# Decoupling the two spins with squares of Cholesky vectors: one N–N π bond and three lone pairs of triazene with its N1–N2–N3–H6 dihedral at 0°

Triazene (H₃N₃, SMILES NN=N, with its heavy atoms numbered from the left), with its N1–N2–N3–H6 dihedral at 0°. Bond lengths in Å: N2–N3 1.22. We keep 8 electrons in 5 localized RHF/def2-SVP orbitals, and freeze the other 16. Filled in the mean field: 1 = sp(N2), 2 = sp(N3), 3 = π(N2–N3), 4 = p(N1). Empty: 5 = π*(N2–N3). The exchange integrals (pq|pq) listed below are rounded up, to keep the repulsion positive.

H = Σ h_pq E_pq + ½ Σ (pq|rs) (E_pq E_rs − δ_qr E_ps), where E_pq = a†_p↑ a_q↑ + a†_p↓ a_q↓. It is defined by these rounded integrals, in millihartree, with h_pq = h_qp and (pq|rs) = (qp|rs) = (rs|pq). Any others are zero.
h11 = −3535, h22 = −3326, h33 = −3456, h44 = −2771, h55 = −3187, h12 = −61, h34 = −127, h35 = −109, h45 = −223
(11|11) = 776, (11|22) = 311, (11|33) = 453, (11|44) = 335, (11|55) = 522, (22|22) = 762, (22|33) = 493, (22|44) = 221, (22|55) = 461, (33|33) = 543, (33|44) = 293, (33|55) = 528, (44|44) = 613, (44|55) = 352, (55|55) = 559
(12|12) = 2, (13|13) = 27, (14|14) = 5, (15|15) = 49, (23|23) = 39, (24|24) = 4, (25|25) = 39, (34|34) = 14, (35|35) = 160, (45|45) = 54
(11|12) = −5, (11|34) = 42, (11|35) = 150, (11|45) = 55, (22|12) = −1, (22|34) = −37, (22|35) = −144, (22|45) = 67, (33|12) = 4, (33|34) = −2, (33|35) = −19, (33|45) = 69, (44|34) = 15, (44|35) = 58, (44|45) = −93, (55|34) = 12, (55|35) = 33, (55|45) = 58
(12|35) = −1, (13|14) = 8, (13|15) = 35, (13|24) = −1, (13|25) = −3, (14|15) = 12, (14|23) = 1, (14|24) = −1, (14|25) = −2, (15|23) = 4, (15|24) = −2, (15|25) = −10, (23|24) = −10, (23|25) = −36, (24|25) = 10, (34|35) = 43, (34|45) = 2, (35|45) = −5

Proved bounds are rounded outwards, and the gaps between them come from the printed numbers. Means, estimates and other approximate numbers below are rounded one at a time, so a list of them can miss its exact total in the last digit, and one that shows as zero may just be small. The bounds and gains that are used to compare choices come from unrounded coefficients, so a proof with rounded ones can differ from them. Choices that are combined are tuned again together, so their gains do not simply add.

The aim is to bound the lowest energy E of 8 electrons from below. Every level has a state with four electrons of each spin. One spin then has 5 states, against 25 for both together. So the plan is to pay for the repulsion between opposite spins with squares, and to solve what is left for each spin exactly.

## A trial state

H is small enough to diagonalize numerically, so we use the ground state and its energy to choose a short trial state, allowing up to seven configurations and 26 determinants in all. For an upper bound, mix these configurations, where |22↑↓2⟩ means a†_1↑ a†_1↓ a†_2↑ a†_2↓ a†_3↑ a†_4↓ a†_5↑ a†_5↓ acting on the vacuum, and so on:
φ1 = |22220⟩
φ2 = |22022⟩
φ3 = |22202⟩
φ4 = |02222⟩
φ5 = |22↑↓2⟩ − |22↓↑2⟩
φ6 = |20222⟩
φ7 = |↑↓222⟩ − |↓↑222⟩
The determinant |22220⟩ has the energy −2·3535 − 2·3326 − 2·3456 − 2·2771 + 776 + 762 + 543 + 613 + 4·311 + 4·453 + 4·335 + 4·493 + 4·221 + 4·293 − 2·2 − 2·27 − 2·5 − 2·39 − 2·4 − 2·14 = −15240. By the Slater–Condon rules, the lower triangle of ⟨φi|H + 15240|φj⟩ is
φ1: 0
φ2: 160, 814
φ3: 54, 14, 1312
φ4: 49, 27, 5, 1009
φ5: 10, −142, −176, −16, 1584
φ6: 39, 39, 4, 2, 20, 1147
φ7: 20, 0, 2, −86, 0, −94, 1244
Take ψ = 100 φ1 − 19 φ2 − 4 φ3 − 4 φ4 − 3 φ5 − 3 φ6 − 2 φ7. Then ⟨ψ|H + 15240|ψ⟩ = −379181 and ⟨ψ|ψ⟩ = 10428, so E ≤ −15240 − 379181/10428 ≤ −15276.3.

## The repulsion between the spins

For one spin, let δn1 be the occupation of orbital 1 less its value in φ1, let T12 = a†_1 a_2 + a†_2 a_1, and so on, and let X_pq be δn_p for p = q and T_pq for p < q. Then
H = −6906 + H↑ + H↓ + C, with C = Σ (pq|rs) X_pq↑ X_rs↓.
Here H↑ has all the terms that act only on up electrons, along with the mean field of the down electrons in φ1, and likewise H↓. Eliminate δn5, since the δn add up to zero, and factorize C by Cholesky's method, each time taking the largest remaining diagonal element among the T that excite φ1. With the vectors rounded, and their weights lowered to keep the rest positive,
C = 158 L1↑ L1↓ + 53 L2↑ L2↓ + 48 L3↑ L3↓ + 36 L4↑ L4↓ + C′
L1 = T35 + 0.73 δn1 − 1.11 δn2 − 0.33 δn3 + 0.16 δn4 − 0.01 T12 + 0.27 T34 − 0.03 T45
L2 = T45 + 0.01 δn1 + 0.07 δn2 + 0.18 δn3 − 2.79 δn4 + 0.06 T34
L3 = T15 + 0.71 T13 + 0.24 T14 + 0.08 T23 − 0.04 T24 − 0.2 T25
L4 = T25 + 0.1 T13 + 0.01 T14 − 0.01 T15 − 0.95 T23 + 0.26 T24
Exact elimination shows that the matrix of C′ is positive too, so C′ is a sum of more such terms.

## The plain squares

The square (L↑ + L↓)² shows that L↑ L↓ ≥ −½ L↑² − ½ L↓². Using this for every term cancels the repulsion within each spin too, and leaves each spin the one-electron operator
F = −4318 − 214.5 δn1 − 175 δn2 − 283.5 δn3 − 192 δn4 + 108.5 δn5 − 56.5 T12 − 94 T34 − 26.5 T35 − 42 T45
Its lowest eigenvalue, rounded down and checked in exact arithmetic, gives Onsager's bound, E ≥ −6906 − 2·4324.3 = −15554.6, which is about 278.3 below the upper bound. In φ1, each T_ia from a filled to an empty orbital has ⟨T_ia²⟩ = 1, so these squares have the mean Σ (ia|ia) = 49 + 39 + 160 + 54 = 302.

## Squares that nearly vanish

Let A be the anti-Hermitian partner of L, with a†_i a_a − a†_a a_i in place of each such T_ia, and no other terms. Then L + A annihilates φ1. For any w > 0 and any y,
w |L↑ + y A↑ + L↓/4w|² = ½ L↑ L↓ + w |L↑ + y A↑|² + L↓²/16w,
where |B|² = B†B, and the same square with the spins exchanged pays for the other half. The plain square has w = ¼ and y = 0. With y near 1, a larger w lowers φ1 less, but lowers the state that L excites more. Suppose that L has the weight K, and that the state excited by its first T lies Δ above φ1 in F. If nothing else mattered, the best values would be w = √(Δ² + K²)/4K and y = Δ/√(Δ² + K²), and would raise the bound by K + Δ − √(Δ² + K²).

That estimate takes each vector alone, and ignores all other states and terms. The last column is what each really adds to those above it, with every w and y tuned (computed, not proved).

| vector | K | Δ | estimated w | estimated gain | computed gain |
| --- | --- | --- | --- | --- | --- |
| L1 | 158 | 392 | 0.7 | 127.4 | 103.5 |
| L2 | 53 | 300.5 | 1.4 | 48.4 | 61.1 |
| L3 | 48 | 323 | 1.7 | 44.5 | 28.9 |
| L4 | 36 | 283.5 | 2.0 | 33.7 | 31.5 |

Treat L1, L2, L3 and L4, and keep the plain squares for the rest. Each spin is then left with the matrix F − Σ K (w |L + y A|² + L²/16w − ½ L²). Rounding can spoil the best w and y, so for a proof we tune them three times, with different safety margins, and keep the best rounded set.
Tuning gives (w, y) = (0.43, 0.84) for L1, (w, y) = (0.37, 1.02) for L2, (w, y) = (0.76, 0.91) for L3 and (w, y) = (0.61, 1) for L4. With one spin's occupations written in a row, the diagonal elements of its matrix are then about
11110: −4211, 11101: −4099, 11011: −4118, 10111: −4135, 01111: −4124
Its lowest eigenvector has a weight of about 0.99 on the mean field, and its lowest eigenvalue is at least −4212.5. So E ≥ −6906 − 2·4212.5 = −15331.

The lower bound is at most 54.7 below the upper bound. Evaluating each nonnegative part in ψ shows where that slack lies.

| part | slack |
| --- | --- |
| the squares for L1 | 10.5 |
| the squares for L2 | 15.5 |
| the squares for L3 | 6.3 |
| the squares for L4 | 7.6 |
| the plain squares for the rest of C | 7.7 |
| each spin's matrix, above its lowest eigenvalue | 7.1 |

We also tried measuring each X in the squares from a new centre, found by a numerical search. A proof with the new centres raises the bound by only about 5.8, so keep the simpler one.

## Result

So −15331.0 ≤ E ≤ −15276.3 is proved for this Hamiltonian. The window is 54.7 millihartree wide, against the 36.3 by which the upper bound lies below the mean-field determinant. Diagonalizing in floating point gives E ≈ −15276.9, which isn't part of the proof.

# The same method for one N–N π bond and three lone pairs of triazene with its N1–N2–N3–H6 dihedral at 70°

Triazene (H₃N₃, SMILES NN=N, with its heavy atoms numbered from the left), turned about its N2–N3 bond so that the dihedral N1–N2–N3–H6 is 70° (from 0°). Bond lengths in Å: N2–N3 1.22. We keep 8 electrons in 5 localized RHF/def2-SVP orbitals, and freeze the other 16. Filled in the mean field: 1 = sp(N2), 2 = sp(N3), 3 = π(N2–N3), 4 = p(N1). Empty: 5 = π*(N2–N3). The exchange integrals (pq|pq) listed below are rounded up, to keep the repulsion positive.

H = Σ h_pq E_pq + ½ Σ (pq|rs) (E_pq E_rs − δ_qr E_ps), where E_pq = a†_p↑ a_q↑ + a†_p↓ a_q↓. It is defined by these rounded integrals, in millihartree, with h_pq = h_qp and (pq|rs) = (qp|rs) = (rs|pq). Any others are zero.
h11 = −3515, h22 = −3301, h33 = −3403, h44 = −2808, h55 = −3186, h12 = −86, h13 = 76, h14 = −38, h15 = −12, h23 = −55, h24 = −9, h25 = −13, h34 = −135, h35 = −75, h45 = −262
(11|11) = 784, (11|22) = 322, (11|33) = 410, (11|44) = 351, (11|55) = 533, (22|22) = 735, (22|33) = 510, (22|44) = 231, (22|55) = 439, (33|33) = 559, (33|44) = 286, (33|55) = 500, (44|44) = 600, (44|55) = 376, (55|55) = 557
(12|12) = 3, (13|13) = 20, (14|14) = 7, (15|15) = 51, (23|23) = 34, (24|24) = 3, (25|25) = 26, (34|34) = 14, (35|35) = 137, (45|45) = 68
(11|12) = −5, (11|13) = −3, (11|14) = 2, (11|15) = 5, (11|23) = −10, (11|24) = 2, (11|25) = 8, (11|34) = 47, (11|35) = 134, (11|45) = 74, (22|13) = −4, (22|14) = 1, (22|15) = −2, (22|23) = 13, (22|24) = 1, (22|25) = −3, (22|34) = −24, (22|35) = −118, (22|45) = 64, (33|12) = 8, (33|13) = −10, (33|15) = −5, (33|23) = 8, (33|24) = −1, (33|25) = −9, (33|34) = −5, (33|35) = −58, (33|45) = 72, (44|13) = 6, (44|14) = 1, (44|15) = 9, (44|23) = −5, (44|25) = 2, (44|34) = 6, (44|35) = 59, (44|45) = −95, (55|12) = 2, (55|13) = −6, (55|14) = 1, (55|15) = −3, (55|23) = 1, (55|24) = 1, (55|25) = 2, (55|34) = 22, (55|35) = 45, (55|45) = 62
(12|13) = −1, (12|23) = −1, (12|35) = −1, (12|45) = 1, (13|14) = 10, (13|15) = 29, (13|23) = 1, (13|24) = −1, (13|25) = −3, (13|35) = −4, (13|45) = −2, (14|15) = 17, (14|24) = −1, (14|25) = −2, (14|35) = −1, (14|45) = 1, (15|23) = 2, (15|24) = −2, (15|25) = −8, (15|35) = −5, (15|45) = −2, (23|24) = −6, (23|25) = −25, (23|34) = −3, (23|35) = −13, (23|45) = 2, (24|25) = 6, (24|34) = 1, (24|35) = 3, (25|34) = 4, (25|35) = 14, (34|35) = 38, (34|45) = 12, (35|45) = 4

The aim is to bound the lowest energy E of 8 electrons from below. Every level has a state with four electrons of each spin. One spin then has 5 states, against 25 for both together.

## A trial state

H is small enough to diagonalize numerically, so we use the ground state and its energy to choose a short trial state, allowing up to seven configurations and 26 determinants in all. For an upper bound, mix these configurations, where |22↑2↓⟩ means a†_1↑ a†_1↓ a†_2↑ a†_2↓ a†_3↑ a†_4↑ a†_4↓ a†_5↓ acting on the vacuum, and so on:
φ1 = |22220⟩
φ2 = |22022⟩
φ3 = |22202⟩
φ4 = |02222⟩
φ5 = |22↑2↓⟩ − |22↓2↑⟩
φ6 = |20222⟩
φ7 = |↑↓222⟩ − |↓↑222⟩
The determinant |22220⟩ has the energy −2·3515 − 2·3301 − 2·3403 − 2·2808 + 784 + 735 + 559 + 600 + 4·322 + 4·410 + 4·351 + 4·510 + 4·231 + 4·286 − 2·3 − 2·20 − 2·7 − 2·34 − 2·3 − 2·14 = −15098. By the Slater–Condon rules, the lower triangle of ⟨φi|H + 15098|φj⟩ is
φ1: 0
φ2: 137, 846
φ3: 68, 14, 1237
φ4: 51, 20, 7, 957
φ5: 2, 208, −24, −58, 1004
φ6: 26, 34, 3, 3, 50, 1004
φ7: 16, −2, 2, −116, −2, −126, 1092
Take ψ = 100 φ1 − 16 φ2 − 5 φ3 − 5 φ4 + 3 φ5 − 2 φ6 − 2 φ7. Then ⟨ψ|H + 15098|ψ⟩ = −297568 and ⟨ψ|ψ⟩ = 10336, so E ≤ −15098 − 297568/10336 ≤ −15126.7.

## The repulsion between the spins

For one spin, let δn1 be the occupation of orbital 1 less its value in φ1, let T12 = a†_1 a_2 + a†_2 a_1, and so on, and let X_pq be δn_p for p = q and T_pq for p < q. Then
H = −6898 + H↑ + H↓ + C, with C = Σ (pq|rs) X_pq↑ X_rs↓.
Eliminate δn5, since the δn add up to zero, and factorize C by Cholesky's method, each time taking the largest remaining diagonal element among the T that excite φ1. With the vectors rounded, and their weights lowered to keep the rest positive,
C = 135 L1↑ L1↓ + 67 L2↑ L2↓ + 50 L3↑ L3↓ + 23 L4↑ L4↓ + C′
L1 = T35 + 0.65 δn1 − 1.19 δn2 − 0.75 δn3 + 0.1 δn4 − 0.01 T12 − 0.03 T13 − 0.01 T14 − 0.04 T15 − 0.09 T23 + 0.02 T24 + 0.1 T25 + 0.28 T34 + 0.03 T45
L2 = T45 + 0.14 δn1 + 0.1 δn2 + 0.19 δn3 − 2.32 δn4 + 0.02 T12 − 0.03 T13 + 0.02 T14 − 0.03 T15 + 0.03 T23 − 0.01 T25 + 0.16 T34
L3 = T15 + 0.23 δn1 − 0.1 δn2 − 0.11 δn3 + 0.16 δn4 + 0.57 T13 + 0.33 T14 + 0.03 T23 − 0.04 T24 − 0.15 T25 + 0.04 T34 + 0.01 T35
L4 = T25 − 0.04 δn1 + 0.44 δn2 − 0.07 δn3 − 0.07 δn4 + 0.01 T12 + 0.07 T13 + 0.03 T14 − T23 + 0.23 T24 + 0.03 T34 + 0.02 T35 + 0.01 T45
Exact elimination shows that the matrix of C′ is positive too, so C′ is a sum of more such terms.

## The plain squares

The square (L↑ + L↓)² shows that L↑ L↓ ≥ −½ L↑² − ½ L↓². Using this for every term cancels the repulsion within each spin too, and leaves each spin the one-electron operator
F = −4241 − 213.5 δn1 − 105.5 δn2 − 255 δn3 − 218 δn4 + 90.5 δn5 − 73.5 T12 + 63.5 T13 − 30.5 T14 + 2.5 T15 − 60.5 T23 − 4 T24 − 10 T25 − 91.5 T34 − 42.5 T35 − 46 T45
Its lowest eigenvalue, rounded down and checked in exact arithmetic, gives Onsager's bound, E ≥ −6898 − 2·4250.4 = −15398.8, which is about 272.1 below the upper bound. In φ1, each T_ia from a filled to an empty orbital has ⟨T_ia²⟩ = 1, so these squares have the mean Σ (ia|ia) = 51 + 26 + 137 + 68 = 282.

## Squares that nearly vanish

The last column is what each really adds to those above it, with every w and y tuned (computed, not proved).

| vector | K | Δ | estimated w | estimated gain | computed gain |
| --- | --- | --- | --- | --- | --- |
| L1 | 135 | 345.5 | 0.7 | 109.6 | 88.9 |
| L2 | 67 | 308.5 | 1.2 | 59.8 | 62.9 |
| L3 | 50 | 304 | 1.5 | 45.9 | 11.5 |
| L4 | 23 | 196 | 2.1 | 21.7 | 9.0 |

Treat L1, L2, L3 and L4, and keep the plain squares for the rest.
Tuning gives (w, y) = (0.32, 0.81) for L1, (w, y) = (0.34, 0.84) for L2, (w, y) = (0.31, 0.57) for L3 and (w, y) = (0.3, 0.75) for L4. With one spin's occupations written in a row, the diagonal elements of its matrix are then about
11110: −4162, 11101: −3997, 11011: −3998, 10111: −4064, 01111: −3962
Its lowest eigenvector has a weight of about 0.99 on the mean field, and its lowest eigenvalue is at least −4164.7. So E ≥ −6898 − 2·4164.7 = −15227.4.

The lower bound is at most 100.7 below the upper bound.

| part | slack |
| --- | --- |
| the squares for L1 | 27.2 |
| the squares for L2 | 20.8 |
| the squares for L3 | 20.6 |
| the squares for L4 | 10.7 |
| the plain squares for the rest of C | 7.4 |
| each spin's matrix, above its lowest eigenvalue | 14.1 |
| rounding of the total and of the rows above | −0.1 |

## Recentring

Each spin can now move away from the mean field without paying for the repulsion between the two spins' displacements. To make it pay, measure each X from a new centre x. Then
C = Σ (pq|rs) [(X↑ − x)_pq (X↓ − x)_rs + x_pq (X↑ + X↓ − x)_rs].
Treat the first term as before, with the same A, and give each spin its own linear term and half of the constant. The best centres are the means of the X in the lowest state, or mixture of states, that results.

In the present eigenvector, the largest means are about 0.01 for T25, 0.17 for T35 and 0.13 for T45. A numerical search leads to the centres −0.06 for δn1, −0.06 for δn2, −0.09 for δn3, −0.04 for δn4, 0.25 for δn5, 0.12 for T12, −0.14 for T13, 0.1 for T14, −0.01 for T15, 0.15 for T23, −0.1 for T24, 0.1 for T25, 0.12 for T34, −0.05 for T35 and 0.01 for T45.
Tuning gives (w, y) = (0.39, 0.83) for L1, (w, y) = (0.41, 0.92) for L2, (w, y) = (0.41, 0.83) for L3 and (w, y) = (0.36, 0.79) for L4. With one spin's occupations written in a row, the diagonal elements of its matrix are then about
11110: −4153, 11101: −4000, 11011: −4018, 10111: −4028, 01111: −3981
Its lowest eigenvector has a weight of about 0.92 on the mean field, and its lowest eigenvalue is at least −4153.8. So E ≥ −6898 − 2·4153.8 = −15205.6.

The lower bound is at most 78.9 below the upper bound.

| part | slack |
| --- | --- |
| the squares for L1 | 18.0 |
| the squares for L2 | 17.6 |
| the squares for L3 | 12.2 |
| the squares for L4 | 9.4 |
| the plain squares for the rest of C | 11.9 |
| each spin's matrix, above its lowest eigenvalue | 9.7 |
| rounding of the total and of the rows above | 0.1 |

## Result

So −15205.6 ≤ E ≤ −15126.7 is proved for this Hamiltonian. The window is 78.9 millihartree wide, against the 28.7 by which the upper bound lies below the mean-field determinant. Diagonalizing in floating point gives E ≈ −15127.6, which isn't part of the proof.

# The same method for 8 electrons in 5 orbitals of triazene with its N1–N2–N3–H6 dihedral at 80°

Triazene (H₃N₃, SMILES NN=N, with its heavy atoms numbered from the left), turned about its N2–N3 bond so that the dihedral N1–N2–N3–H6 is 80° (from 0°). Bond lengths in Å: N1–N2 1.32; N2–N3 1.22. We keep 8 electrons in 5 localized RHF/def2-SVP orbitals, and freeze the other 16. Filled in the mean field: 1 = sp(N2), 2 = sp(N3), 3 = p(N2) + sp(N3), 4 = p(N1). Empty: 5 = π*(N1–N2–N3). The exchange integrals (pq|pq) listed below are rounded up, to keep the repulsion positive.

H = Σ h_pq E_pq + ½ Σ (pq|rs) (E_pq E_rs − δ_qr E_ps), where E_pq = a†_p↑ a_q↑ + a†_p↓ a_q↓. It is defined by these rounded integrals, in millihartree, with h_pq = h_qp and (pq|rs) = (qp|rs) = (rs|pq). Any others are zero.
h11 = −3484, h22 = −3279, h33 = −3411, h44 = −2808, h55 = −3198, h12 = −104, h13 = 95, h14 = −28, h15 = 22, h23 = −58, h24 = −12, h25 = −8, h34 = −118, h35 = 21, h45 = 279
(11|11) = 787, (11|22) = 329, (11|33) = 377, (11|44) = 356, (11|55) = 550, (22|22) = 700, (22|33) = 527, (22|44) = 239, (22|55) = 424, (33|33) = 585, (33|44) = 272, (33|55) = 471, (44|44) = 591, (44|55) = 393, (55|55) = 573
(12|12) = 4, (13|13) = 15, (14|14) = 9, (15|15) = 56, (23|23) = 38, (24|24) = 3, (25|25) = 18, (34|34) = 11, (35|35) = 93, (45|45) = 75
(11|12) = −5, (11|13) = −8, (11|14) = 2, (11|15) = −2, (11|23) = −10, (11|24) = 2, (11|25) = −2, (11|34) = 41, (11|35) = −96, (11|45) = −83, (22|12) = 4, (22|13) = −7, (22|14) = 1, (22|15) = −7, (22|23) = 25, (22|25) = 10, (22|34) = −14, (22|35) = 85, (22|45) = −59, (33|12) = 9, (33|13) = −9, (33|14) = −1, (33|23) = 4, (33|24) = −1, (33|25) = 6, (33|34) = −8, (33|35) = 76, (33|45) = −68, (44|12) = −1, (44|13) = 6, (44|14) = 1, (44|15) = −2, (44|23) = −9, (44|25) = −1, (44|34) = −1, (44|35) = −48, (44|45) = 92, (55|12) = 4, (55|13) = −4, (55|14) = 3, (55|15) = −10, (55|24) = −1, (55|25) = 6, (55|34) = 21, (55|35) = −31, (55|45) = −66
(12|13) = −1, (12|15) = −1, (12|23) = −3, (12|25) = −1, (12|35) = 2, (12|45) = −1, (13|14) = 9, (13|15) = −22, (13|23) = 1, (13|24) = −1, (13|25) = 3, (13|34) = −1, (13|35) = 4, (13|45) = 3, (14|15) = −19, (14|24) = −1, (14|25) = 2, (14|35) = 2, (14|45) = −1, (15|24) = 2, (15|25) = −7, (15|34) = 3, (15|35) = −10, (15|45) = 1, (23|24) = −4, (23|25) = 17, (23|34) = −3, (23|35) = 10, (23|45) = −3, (24|25) = −4, (24|34) = 1, (24|35) = −3, (25|34) = −3, (25|35) = 11, (25|45) = −2, (34|35) = −26, (34|45) = −15, (35|45) = 4

The aim is to bound the lowest energy E of 8 electrons from below. Every level has a state with four electrons of each spin. One spin then has 5 states, against 25 for both together.

## A trial state

H is small enough to diagonalize numerically, so we use the ground state and its energy to choose a short trial state, allowing up to seven configurations and 26 determinants in all. For an upper bound, mix these configurations, where |↑↓222⟩ means a†_1↑ a†_2↓ a†_3↑ a†_3↓ a†_4↑ a†_4↓ a†_5↑ a†_5↓ acting on the vacuum, and so on:
φ1 = |22220⟩
φ2 = |22022⟩
φ3 = |22202⟩
φ4 = |02222⟩
φ5 = |↑↓222⟩ − |↓↑222⟩
φ6 = |20222⟩
The determinant |22220⟩ has the energy −2·3484 − 2·3279 − 2·3411 − 2·2808 + 787 + 700 + 585 + 591 + 4·329 + 4·377 + 4·356 + 4·527 + 4·239 + 4·272 − 2·4 − 2·15 − 2·9 − 2·38 − 2·3 − 2·11 = −15061. By the Slater–Condon rules, the lower triangle of ⟨φi|H + 15061|φj⟩ is
φ1: 0
φ2: 93, 1008
φ3: 75, 11, 1226
φ4: 56, 15, 9, 946
φ5: 14, −2, 2, −138, 1078
φ6: 18, 38, 3, 4, −156, 953
Take ψ = 50 φ1 − 4 φ2 − 3 φ3 − 3 φ4 − φ5 − φ6. Then ⟨ψ|H + 15061|ψ⟩ = −42005 and ⟨ψ|ψ⟩ = 2537, so E ≤ −15061 − 42005/2537 ≤ −15077.5.

## The repulsion between the spins

For one spin, let δn1 be the occupation of orbital 1 less its value in φ1, let T12 = a†_1 a_2 + a†_2 a_1, and so on, and let X_pq be δn_p for p = q and T_pq for p < q. Then
H = −6863 + H↑ + H↓ + C, with C = Σ (pq|rs) X_pq↑ X_rs↓.
Eliminate δn5, since the δn add up to zero, and factorize C by Cholesky's method, each time taking the largest remaining diagonal element among the T that excite φ1. With the vectors rounded, and their weights lowered to keep the rest positive,
C = 92 L1↑ L1↓ + 73 L2↑ L2↓ + 54 L3↑ L3↓ + 15 L4↑ L4↓ + C′
L1 = T35 − 0.7 δn1 + 1.25 δn2 + 1.15 δn3 − 0.18 δn4 + 0.02 T12 + 0.04 T13 + 0.02 T14 − 0.11 T15 + 0.11 T23 − 0.03 T24 + 0.12 T25 − 0.28 T34 + 0.04 T45
L2 = T45 − 0.19 δn1 + 0.03 δn2 − 0.08 δn3 + 2.12 δn4 − 0.01 T12 + 0.04 T13 − 0.01 T14 + 0.02 T15 − 0.05 T23 − 0.03 T25 − 0.19 T34
L3 = T15 + 0.02 δn1 + 0.28 δn2 + 0.4 δn3 + 0.06 δn4 − 0.01 T12 − 0.39 T13 − 0.34 T14 + 0.02 T23 + 0.03 T24 − 0.1 T25 + 0.01 T34
L4 = T25 − 0.04 δn1 − 0.51 δn2 − 0.67 δn3 − 0.08 T12 + 0.03 T13 − 0.02 T15 + 0.98 T23 − 0.22 T24 − 0.02 T34 − 0.02 T45
Exact elimination shows that the matrix of C′ is positive too, so C′ is a sum of more such terms.

## The plain squares

The square (L↑ + L↓)² shows that L↑ L↓ ≥ −½ L↑² − ½ L↓². Using this for every term cancels the repulsion within each spin too, and leaves each spin the one-electron operator
F = −4220 − 221.5 δn1 − 70.5 δn2 − 260 δn3 − 236.5 δn4 + 70.5 δn5 − 86 T12 + 74 T13 − 23.5 T14 + 5 T15 − 58 T23 − 7.5 T24 + 5.5 T25 − 82 T34 + 42.5 T35 + 54.5 T45
Its lowest eigenvalue, rounded down and checked in exact arithmetic, gives Onsager's bound, E ≥ −6863 − 2·4232.2 = −15327.4, which is about 249.9 below the upper bound. In φ1, each T_ia from a filled to an empty orbital has ⟨T_ia²⟩ = 1, so these squares have the mean Σ (ia|ia) = 56 + 18 + 93 + 75 = 242.

## Squares that nearly vanish

The last column is what each really adds to those above it, with every w and y tuned (computed, not proved).

| vector | K | Δ | estimated w | estimated gain | computed gain |
| --- | --- | --- | --- | --- | --- |
| L1 | 92 | 330.5 | 0.9 | 79.4 | 68.0 |
| L2 | 73 | 307 | 1.1 | 64.4 | 61.5 |
| L3 | 54 | 292 | 1.4 | 49.0 | 4.3 |
| L4 | 15 | 141 | 2.4 | 14.2 | 1.4 |

Treat L1, L2 and L3, and keep the plain squares for the rest.
Tuning gives (w, y) = (0.32, 1.1) for L1, (w, y) = (0.44, 0.71) for L2 and (w, y) = (0.27, 0.36) for L3. With one spin's occupations written in a row, the diagonal elements of its matrix are then about
11110: −4159, 11101: −4008, 11011: −3994, 10111: −4083, 01111: −3943
Its lowest eigenvector has a weight of about 0.10 on the mean field, and its lowest eigenvalue is at least −4165.4. So E ≥ −6863 − 2·4165.4 = −15193.8.

The lower bound is at most 116.3 below the upper bound.

| part | slack |
| --- | --- |
| the squares for L1 | 26.3 |
| the squares for L2 | 20.5 |
| the squares for L3 | 30.7 |
| the plain squares for the rest of C | 22.4 |
| each spin's matrix, above its lowest eigenvalue | 16.4 |

## Recentring

Each spin can now move away from the mean field without paying for the repulsion between the two spins' displacements. To make it pay, measure each X from a new centre x.

In the present eigenvector, the largest means are about 0.90 for δn5, 0.59 for T12 and 0.62 for T23. With every vector treated, and the centres tuned to suit, going back to the plain square would lose about 5.1 for L4 (computed, not proved). So treat L4 too. For that choice, a numerical search leads to the centres −0.07 for δn1, −0.08 for δn2, −0.06 for δn3, −0.03 for δn4, 0.24 for δn5, 0.15 for T12, −0.13 for T13, 0.09 for T14, 0.03 for T15, 0.14 for T23, −0.1 for T24, −0.08 for T25, 0.08 for T34, 0.05 for T35 and −0.01 for T45.
Tuning gives (w, y) = (0.43, 0.91) for L1, (w, y) = (0.47, 0.96) for L2, (w, y) = (0.41, 0.8) for L3 and (w, y) = (0.33, 0.75) for L4. With one spin's occupations written in a row, the diagonal elements of its matrix are then about
11110: −4143, 11101: −4025, 11011: −3980, 10111: −4038, 01111: −3972
Its lowest eigenvector has a weight of about 1.00 on the mean field, and its lowest eigenvalue is at least −4143.7. So E ≥ −6863 − 2·4143.7 = −15150.4.

The lower bound is at most 72.9 below the upper bound.

| part | slack |
| --- | --- |
| the squares for L1 | 18.5 |
| the squares for L2 | 15.3 |
| the squares for L3 | 12.4 |
| the squares for L4 | 6.5 |
| the plain squares for the rest of C | 16.0 |
| each spin's matrix, above its lowest eigenvalue | 4.3 |
| rounding of the total and of the rows above | −0.1 |

## Result

So −15150.4 ≤ E ≤ −15077.5 is proved for this Hamiltonian. The window is 72.9 millihartree wide, against the 16.5 by which the upper bound lies below the mean-field determinant. Diagonalizing in floating point gives E ≈ −15078.1, which isn't part of the proof.